Ground-state energy of a 1:2 mixture of point ions with Z = 1 and 8 in 3 dimensions

Classical point ions of the species P and Q, with charges Z = 1 and 8, fill space in the proportions 1:2. The pair energy is Z_i Z_j/r. A rigid background of charge density −1 neutralizes them, so a formula unit takes the volume 17. Bound E₀, the infimum of the energy per formula unit PQ₂ over all periodic arrangements, with any cell.

Bounds are rounded outwards (lower ones down, upper ones up). Gaps and other differences come from the printed bounds.

Spread each charge over a ball of radius a. That can only lower the repulsions, and the smeared system's field energy is nonnegative. Undoing the self-energy and the change in the background's attraction leaves −3Z²/(5a) − 2πZa²/5 per particle (Onsager, Lieb and Narnhofer). With one radius for all, the best volume is ΣZ²/ΣZ = 129/17, so a = 1.219 and E₀ ≥ −95.24 (bounds use the unrounded a). It's better to let each cover just the background that it neutralizes, which gives −0.9Z²/a:
species | a | bound per particle | number
P | 0.62035 | −1.4508 | 1
Q | 1.2407 | −46.4254 | 2
The sum is E₀ ≥ −94.302.

Neutral crystals can coexist as thick slabs, and their energies add. The table gives Ewald energies per particle. It has the pure crystals and the best compounds tried (overall or for this composition), whose free parameters are tuned within a range.
formula | structure type | if unmixed | change | value, at most
P | bcc | – | – | −1.44423
Q | bcc | – | – | −46.21538
PQ | rock salt | −23.82981 | −0.054 | −23.88391
PQ | NiAs (c/a = 1.63) | −23.82981 | −0.052 | −23.88212
PQ₂ | MoSi₂ (c/a = 3.6) | −31.29166 | 0.11 | −31.18519
PQ₂ | fluorite | −31.29166 | 0.40 | −30.89412
PQ₂ | AlB₂ (c/a = 0.65) | −31.29166 | 1.3 | −29.94728
P₂Q | AlB₂ (c/a = 0.98) | −16.36795 | −0.040 | −16.40793
P₆Q | CaB₆ | −7.84011 | −0.0090 | −7.84908
P₁₃Q | NaZn₁₃ | −4.64217 | −0.0039 | −4.64603
The lowest combination with the right composition is Q + PQ, with E ≤ −93.983. Here PQ is Fm-3m with a = 3.302, P at (0, 0, 0), Q at (1/2, 1/2, 1/2). This state is 0.319 above the better smearing bound. Overlaps account (from unrounded values) for 5.1% (P–Q) and 22.9% (Q–Q), and field energy for the rest.

More generally, replace each pair energy by a smooth h_ij(r) that is no larger. If the matrix of Fourier transforms ĥ_ij(k) is positive semidefinite, the sum of h over all pairs and self-pairs is a sum of squares over k, so keeping k = 0 alone gives E₀ ≥ [Σ n_i n_j ∫(h_ij − v_ij)/17 − Σ n_i h_ii(0)]/2, where n = 1, 2 and v_ij is the true pair energy. A semidefinite program takes h_ij as a Gaussian-smoothed pair energy plus a polynomial in r² times a Gaussian, and interval arithmetic verifies it. Its dual is the relaxed optimum, a set of neighbour shells (uncertified, and counted only above 0.02 neighbours) that no crystal need have. The uniform balls aren't among these functions, which is why a low degree can do worse. The table has the nearest shell of each kind of pair. Gaps are relative to the size of the upper bound.
method | P around P | Q around P | Q around Q | lower bound | gap | seconds (per Gaussian width)
one radius | – | – | – | −95.24 | 1.3% | –
own radii | – | – | – | −94.302 | 0.34% | –
degree 3 | 8.68 at 1.23 | 5.01 at 1.78 | 15.8 at 2.36 | −94.525 | 0.58% | 0.2
degree 7 | 0.17 at 1.13 | 6.89 at 1.72 | 12.7 at 2.30 | −94.193 | 0.22% | 0.3
degree 15 | 9.36 at 2.31 | 6.79 at 1.71 | 12.4 at 2.30 | −94.164 | 0.19% | 0.5
degree 25 | 10.5 at 2.33 | 6.79 at 1.71 | 12.4 at 2.30 | −94.163 | 0.19% | 1.3
So −94.163 ≤ E₀ ≤ −93.983. For comparison, Q has 8 Q around Q at 2.18; PQ has 12 P around P at 2.33, 6 Q around P at 1.65 and 12 Q around Q at 2.33.

Do the species mix? For one species with Z = 1 at density 1, the same method proves an energy ε of at least −1.448107 per particle. By scaling, a fully separated state, whatever its crystals, has E ≥ Σ n Z^(5/3) ε ≥ −94.127, and the pure crystals above give E ≤ −93.874. No trial state here is below −94.127, so the bounds only show that mixing saves at most 0.289 per formula unit.